Temple's bound with a proved gap for an open sawtooth chain of 8 triangles in the Hubbard model

The 17 sites have one orbital each, and the 24 bonds are 1–2–…–9, 1–10, 2–10, 2–11, 3–11, 3–12, 4–12, 4–13, 5–13, 5–14, 6–14, 6–15, 7–15, 7–16, 8–16, 8–17 and 9–17. The Hamiltonian is H = −t Σ hᵢⱼ + U Σ nᵢ↑nᵢ↓, where hᵢⱼ = Σσ (c†ᵢσ cⱼσ + h.c.) hops along a bond. Here t = 1 and U = 4, so energies are in units of t.

With four electrons and total spin 0, this finite lattice model has 6,936 multiplets, with energies E₀ ≤ E₁ ≤ …. We bound E₀ from both sides, using only products of the Hamiltonian with vectors.

Bounds are rounded outwards: lower ones (including Temple's ρ) down, and upper ones (the mean energies) up. Differences and percentages come from the printed numbers.

Temple's inequality says that a state with mean energy m and variance σ² gives E₀ ≥ m − σ²/(ρ − m), provided that m < ρ ≤ E₁. It follows from ⟨(H − E₀)(H − ρ)⟩ ≥ 0. A Ritz value for E₁ is an upper bound, so it can't serve as ρ. But the repulsion is positive, so no level Eⱼ falls as U grows, and at U = 0 all are known. The one-electron levels are −3.1359, −2.8468, −2.4014, −1.8525, −1.2696, −0.7338, −0.3223, −0.0782, 1 (twice), 1.2458, 1.2777, 1.3398, 1.4454, 1.6025, 1.7882 and 1.9411. Listing their occupations from the lowest up, the free singlets begin:

level | occupations | energy
E₀ | 22 | −11.9654
E₁ | 211 | −11.5200
E₂ | 121 | −11.2309
E₃ | 202 | −11.0746
E₄ | 2101 | −10.9711
E₅ | 112 | −10.7855

The free E₁ gives ρ = −11.521, but at U = 4 the best trial state has m = −11.2430966, which is above it. So start from E₄ ≥ −10.972 and raise U in steps, with the start and the steps planned from the numerical low spectrum up to the final U. Eⱼ ≥ x means that at most j levels lie below x, so finding i of them in a window under x leaves at most j − i below the window, there and at all larger U. Residuals verify each value to 10⁻⁴ (0.2 s in all, without the planning).

U | known | eigenvalues found below that | conclusion
0.35 | E₄ ≥ −10.972 | −10.9761 | E₃ ≥ −10.977
0.9 | E₃ ≥ −10.977 | −10.9858 | E₂ ≥ −10.986
2.1 | E₂ ≥ −10.986 | −11.0025 | E₁ ≥ −11.003

So ρ = −11.003 is valid at U = 4, whereas such a chain from E₂ or E₃ is estimated to end near −11.23 or −11.09. The trial states are Lanczos vectors grown from the free ground singlet, which has Σ⟨nᵢ↑nᵢ↓⟩ = 4×0.0022 + 2×0.0289 + 2×0.0525 + 2×0.0351 + 0.0222 + 2×0.0084 + 2×0.0082 + 2×0.0041 = 0.3054, and so m ≈ −11.9654 + 4×0.3054. The tridiagonal matrix begins with −10.74, −0.93, −1.06, 4.52, −2.59 on its diagonal and 2.00, 3.26, 8.17, 4.30 beside it. Lehmann's bound is Temple's for the vector of the same Krylov space that makes it highest. Widths are shares of the 0.499 that m gains in all.

Lanczos steps | m ≥ E₀ | σ² | ρ − m | Temple | width | Lehmann | width
0 | −10.744 | 4.02 | −0.259 | no bound | – | no bound | –
1 | −11.1382 | 0.396 | 0.1352 | −14.07 | 588% | −13.87 | 547%
2 | −11.181 | 0.313 | 0.178 | −12.94 | 353% | −12.17 | 198%
3 | −11.218 | 0.0782 | 0.215 | −11.59 | 75% | −11.47 | 51%
4 | −11.229 | 0.0562 | 0.226 | −11.48 | 50% | −11.35 | 24%
6 | −11.240 | 0.0108 | 0.237 | −11.286 | 9.2% | −11.264 | 4.8%
8 | −11.2422 | 0.00275 | 0.2392 | −11.254 | 2.4% | −11.2478 | 1.1%
10 | −11.2428 | 0.000746 | 0.2398 | −11.2460 | 0.64% | −11.2444 | 0.32%
12 | −11.243039 | 0.000205 | 0.240039 | −11.24390 | 0.17% | −11.24344 | 0.080%
15 | −11.243086 | 0.000029 | 0.240086 | −11.24321 | 0.025% | −11.243140 | 0.011%
20 | −11.2430966 | 0.0000018 | 0.2400966 | −11.243105 | 0.0017% | −11.243100 | 0.00068%

Taking E₀ ≈ −11.2430966, after four steps the upper bound is off by 0.014 and Temple's by 0.24. The inequality allows the admixed states to sit at ρ, 0.240 above E₀, while their typical excitation energy σ²/(m − E₀) is 0.0562/0.014 ≈ 4.0. The numerical E₁ ≈ −10.732 in place of ρ would narrow Temple's last bracket by a factor of 2.13. Temple's last bound is −11.243105, and Lehmann's best gives −11.243100 ≤ E₀ ≤ −11.2430966. This singlet is nondegenerate, with the next at least 0.2400966 higher.